How much do the electrons of Gd⁵¹⁺ repel?

Gd⁵¹⁺ (aluminium-like gadolinium) has 13 electrons and a fixed nucleus, with H = Σᵢ(−½∇ᵢ² − 64/rᵢ) + W (continuum, nonrelativistic, atomic units), where W sums 1/rᵢⱼ over 78 pairs. Bound ⟨W⟩ and ⟨Σ1/rᵢ⟩ in an exact ground state, of energy E.

Bounds are rounded outwards (lower ones down, upper ones up). The gap and percentages come from the printed numbers.

The Hartree–Fock determinant [Ne] 3s² 3p ²P° gives E ≤ −8155. So for any number t, a lower bound L on H + tW gives, in the ground state, t⟨W⟩ ≥ L − E ≥ L + 8155. Smearing the 13 electrons to Gaussians of width s lowers their repulsion, and their difference from a screening charge (charges q shaped like exp(−r²/a²)) has a positive Coulomb energy. Dropping that square gives Onsager's inequality W ≥ Σᵢu(rᵢ) − D, with u(r) = maxₛ[Σq erf(r/√(a² + s²))/r − 1/(√(2π)s)] and D = ΣΣqq′/√(π(a² + a′²)). That leaves independent electrons, whose lowest levels we add up. At t = 0, (q, a) = (1.8, 0.024), (6.6, 0.071), (4.5, 0.19) gives D ≤ 732.95 (the unrounded sum of self-energies near 53.9, 245, 42.5 and cross terms near 179, 47.7, 165). At a few radii, with one term for each Gaussian and the smeared electron's self-energy last, adding the terms as rounded:

r | best s | u(r) | screened charge 64 − ru
0.01 | 0.016 | 68 + 102 + 27 − 25 = 172 | 62.3
0.02 | 0.018 | 59 + 99 + 27 − 22 = 163 | 60.7
0.05 | 0.028 | 34.0 + 85.2 + 25.9 − 14.2 = 130.9 | 57.5
0.1 | 0.047 | 17.9 + 59.6 + 23.9 − 8.5 = 92.9 | 54.7
0.2 | 0.093 | 9.0 + 32.5 + 18.4 − 4.3 = 55.6 | 52.9
0.5 | 0.25 | 3.58 + 13.11 + 8.78 − 1.60 = 23.87 | 52.1

Lower bounds on the filled levels of −½∇² − 64/r + u are 1s² −1889.98, 2s² −412.39, 2p⁶ −402.27, 3s² −170.01, 3p −166.22, so E ≥ −7524.60 − 732.95 ≥ −8258. That gap, 103 or 1.3% of the upper bound's size, gets divided by t, so t can't be small, while a large t distorts the atom.

The ground state's kinetic energy is |E| (virial theorem), so rescaling it gives the sharper 2|E| − t⟨W⟩ ≤ 2√(|E||L|). As |E| − √(|E||L|) grows with |E| here, 8155 may stand for |E|. The table shows both versions.

t | L | ⟨W⟩, plain | ⟨W⟩, rescaled
−1 | −8875 | ≤ 720 | ≤ 705
−0.95 | −8843 | ≤ 725 | ≤ 710
−0.7 | −8686 | ≤ 759 | ≤ 747
−0.5 | −8562 | ≤ 814 | ≤ 805
−0.2 | −8378 | ≤ 1115 | ≤ 1108
0.5 | −7964 | ≥ 382 | ≥ 384
1 | −7681 | ≥ 474 | ≥ 481
1.5 | −7407 | ≥ 498 | ≥ 510
2 | −7145 | ≥ 505 | ≥ 521
3 | −6652 | ≥ 501 | ≥ 526
5 | −5824 | ≥ 466 | ≥ 505

At t = −1, the repulsion is gone, and L = −64²(2/2 + 8/8 + 3/18). Hence ⟨W⟩ ≤ 2(8155 − √(8155 × 8875))/(−1) ≤ 705.

At t = 3, with u and D multiplied by 4, (q, a) = (2, 0.026), (6.8, 0.089), (4.1, 0.29) gives 4D ≤ 2371.06 (the unrounded sum of self-energies near 246, 829, 92.5 and cross terms near 662, 127, 415) and, per electron, the lower bounds 1s² −1503.58, 2s² −168.36, 2p⁶ −138.69, 3s² −37.25, 3p −30.02, so H + tW ≥ −4280.54 − 2371.06 ≥ −6652. Hence ⟨W⟩ ≥ 2(8155 − √(8155 × 6652))/3 ≥ 526.

So 526 ≤ ⟨W⟩ ≤ 705, around the determinant's 693. The width is 26% of that value and 1.7 times the energy gap, and rescaling removed 17% of the plain interval. The virial theorem also gives 64⟨Σ1/rᵢ⟩ = ⟨W⟩ + 2|E|, so ⟨Σ1/rᵢ⟩ is between (526 + 16310)/64 ≥ 263.0 and (705 + 16516)/64 ≤ 269.1. The determinant has 2 × 63.49 + 2 × 15.02 + 6 × 14.97 + 2 × 6.29 + 1 × 6.24 ≈ 265.7, subshell by subshell. The ratio of repulsion to nuclear attraction, ⟨W⟩/(⟨W⟩ + 2|E|), lies between 0.030 and 0.042.